Five pairs in 8 levels of a Dirac cone, with two bands

A grain has 8 twofold levels at ε₁, …, ε₈ = 0, 0.5, 1, 1.7, 2.7, 5.3, 6.3, 7. With b_i† creating a pair in level i and n_i = b_i†b_i = 0 or 1, H = Σ 2ε_i n_i − Σ G_ij b_i†b_j, where G_ij = 0.8 among odd levels, 0.4 among even ones and −0.3 between the two. Bound the lowest energy E of 10 electrons that are all paired (56 states).

Bounds are rounded outwards (lower ones down, upper ones up). Gaps come from the printed numbers.

The best single filling of five levels gives E ≤ 11.8 − 3.2 = 8.6. Second-order perturbation theory lowers that by 0.8²/7.2 + 0.8²/10.6 + 0.8²/12.6 + 0.4²/7.2 + … (15 terms) ≈ 0.342, to 8.258, which the bounds below show to be over E. ⟨H⟩ is linear in the positive matrix P_ij = ⟨b_i†b_j⟩ of trace 5, and a single pair's energies are ≥ −1.60, 0.56, 1.43, 3.07, 4.83, …, so E ≥ 5·(−1.60) = −8.00. Yang's cap of 5·4/8 = 5/2 on P's eigenvalues gives E ≥ (5/2)·(−1.60) + (5/2)·0.56 ≥ −2.60.

Projected BCS gives E ≤ 8.1756 and diagonalization gives E ≤ 8.1524, a gain of 0.4476 on the single filling, and gaps are shares of that. Minimizing ⟨H⟩ under more and more conditions that every state obeys (⪰ 0 marks a Gram matrix) gives lower bounds:
(1) P ⪰ 0, ⟨n_i⟩ ≤ 1 and Σ⟨n_i⟩ = 5 (36 moments, 30 ms): E ≥ −2.2019, gap 2313%. This optimum has |P(1,2)| = 1.00, above √((1 − ⟨n₁⟩)(1 − ⟨n₂⟩)) = √((1 − 1.00)(1 − 1.00)), which (2) forbids.
(2) Holes, ⟨b_i b_j†⟩ ⪰ 0 (36 moments, 30 ms): E ≥ 8.1403, gap 2.7%.
(3) Positive density matrices for all 28 sets of two levels (64 moments, 0.1 s): E ≥ 8.1403, no gain to these digits.
(4) ⟨n_i n_j⟩ ⪰ 0 and Σ_j ⟨n_i n_j⟩ = 5⟨n_i⟩ (64 moments, 0.1 s): E ≥ 8.1403, no gain to these digits.
(5) The 16 matrices ⟨m b_i†b_j + (1 − m) b_j b_i†⟩ ⪰ 0, with m = n_k or 1 − n_k and i, j ≠ k (64 moments, 0.1 s): E ≥ 8.1403, no gain to these digits.
(6) Both halves of (5) separately, with Σ_(k≠i,j) ⟨n_k b_i†b_j⟩ = 4 P_ij for i ≠ j (232 moments, 0.2 s): E ≥ 8.1486, gap 0.85%.
At (5), dropping (2) gives 8.1235, (3) gives 8.1403 and (4) gives 8.1403.

Some of the moments at some of these optima (uncertified), beside the trial states':
optimum | (1) | (2) | (4) | (6) | projected BCS | diagonalization
⟨n₁⟩ | 1.00 | 0.99 | 0.99 | 0.99 | 0.99 | 0.99
⟨n₂⟩ | 1.00 | 0.99 | 0.99 | 0.99 | 1.00 | 0.99
⟨n₃⟩ | 1.00 | 0.99 | 0.99 | 0.99 | 0.99 | 0.99
⟨n₄⟩ | 1.00 | 0.99 | 0.99 | 0.99 | 0.99 | 0.99
⟨n₅⟩ | 0.84 | 0.97 | 0.97 | 0.97 | 0.97 | 0.97
⟨n₆⟩ | 0.05 | 0.02 | 0.02 | 0.02 | 0.02 | 0.02
⟨n₇⟩ | 0.09 | 0.04 | 0.04 | 0.04 | 0.04 | 0.04
⟨n₈⟩ | 0.02 | 0.01 | 0.01 | 0.01 | 0.01 | 0.01
P(5,1) | 0.91 | 0.02 | 0.02 | 0.02 | 0.02 | 0.02
P(5,4) | −0.91 | −0.02 | −0.02 | −0.02 | −0.01 | −0.01
P(5,6) | −0.20 | −0.09 | −0.09 | −0.09 | −0.09 | −0.08
P(5,7) | 0.28 | 0.14 | 0.14 | 0.13 | 0.12 | 0.13
P(5,8) | −0.14 | −0.06 | −0.06 | −0.05 | −0.06 | −0.05
P's top eigenvalue | 5.00 | 1.10 | 1.10 | 1.09 | 1.09 | 1.09

So E is 8.1486 to 8.1524, with the lower bound from step (6), whose own certificate isn't printed. Other sectors are bounded by separate runs of step (6) and of the trial states. With levels 5 and 6 blocked by single electrons (energy 2.7 + 5.3) and four pairs in the rest, the total is 11.8083 to 11.8084. Breaking that pair changes the energy by 3.6559 to 3.6598, against 2.6 without interaction. With levels 4 and 6 blocked by single electrons (energy 1.7 + 5.3) and four pairs in the rest, the total is 12.3072 to 12.3073. Breaking that pair changes the energy by 4.1548 to 4.1587, against 3.6 without interaction.